Two strictly correlated electrons in a dome-shaped dot with a Gaussian core

In the continuous plane, two electrons have a density ρ that is the sum of a part ∝ exp(−r²), holding 1.5, and a part ∝ (1 − r²/16) for r < 4, holding 0.5. Pairs at distance d repel with w = 1/d. V is the least mean repulsion of any plan, a joint distribution of the two positions with density ρ.

Bounds on the repulsion are rounded outwards (lower ones down, upper ones up). Gaps come from the printed numbers.

The distance is at most r₁ + r₂, with equality on opposite sides of the centre. Its mean is therefore at most ∫rρ ≈ 1.5·0.8862 + 0.5·(32/15) ≈ 2.396, and as w is falling and convex, V ≥ w(∫rρ) ≥ 0.417. Placing the second electron at −r₁ gives V ≤ ∫ρ/(4r) ≤ 0.749. Convexity also makes it best to match small radii with large ones, since swapping partners brings two distances closer together whenever one pair has both larger radii. With N(r) the mean number within r, the optimal plan has N(r₁) = t and N(r₂) = 2 − t, for t uniform in (0, 1). The two radii meet at r = 0.993.

To bound its energy, cut t into K equal slices. Since w is convex, a pair's mean repulsion in a slice is at least w at its mean distance (Jensen), and at most the chord of w there, drawn across all distances that the positions' ranges allow (w at the least, if they are unbounded). For K = 5, with the chords from unrounded radii:
t | inner radius | outer radius | mean distance | repulsion ≥ | ≤
0 to 0.2 | 0 to 0.370 | 2.44 to ∞ | 0.243 + 3.02 | 0.306 | 0.410
0.2 to 0.4 | 0.370 to 0.542 | 1.74 to 2.44 | 0.459 + 2.05 | 0.398 | 0.411
0.4 to 0.6 | 0.542 to 0.692 | 1.40 to 1.74 | 0.6178 + 1.553 | 0.460 | 0.467
0.6 to 0.8 | 0.692 to 0.838 | 1.17 to 1.40 | 0.76479 + 1.2765 | 0.489 | 0.494
0.8 to 1 | 0.838 to 0.993 | 0.993 to 1.17 | 0.914 + 1.08 | 0.501 | 0.506

Averaging over the slices, with the last upper bound standing for V in gap/V:
K | V ≥ | V ≤ | gap/V | time
1 | 0.417 | 1.008 | 137% | <0.01 s
2 | 0.426 | 0.582 | 36% | <0.01 s
5 | 0.4308 | 0.4576 | 6.2% | <0.01 s
20 | 0.43219 | 0.43416 | 0.46% | 0.02 s
100 | 0.432250 | 0.432381 | 0.030% | 0.1 s
500 | 0.4322534 | 0.4322633 | 0.0023% | 0.5 s

The dual certificate is the Kantorovich potential u, with u′(r) = w′(r + f), where f is the partner's radius, and u(∞) = 0. Then u(r₁) + u(r₂) − w(d) is greatest on the plan, where it equals 0.834, so V = ∫ρu − 0.834. Uncertified values:
r | N(r) | f | w(r + f) | u(r) | u(f)
0.08 | 0.010 | 3.71 | 0.264 | 0.829 | 0.269
0.18 | 0.050 | 3.31 | 0.287 | 0.821 | 0.299
0.32 | 0.152 | 2.68 | 0.333 | 0.808 | 0.359
0.46 | 0.299 | 2.033 | 0.401 | 0.789 | 0.446
0.58 | 0.449 | 1.637 | 0.451 | 0.767 | 0.518
0.69 | 0.598 | 1.398 | 0.479 | 0.743 | 0.570
0.8 | 0.748 | 1.22 | 0.495 | 0.717 | 0.612
0.91 | 0.895 | 1.082 | 0.502 | 0.690 | 0.646
1 | 1.009 | 0.986 | 0.504 | 0.667 | 0.671
1.3 | 1.323 | 0.748 | 0.488 | 0.593 | 0.730
1.7 | 1.581 | 0.557 | 0.443 | 0.505 | 0.772
2.7 | 1.851 | 0.316 | 0.332 | 0.357 | 0.809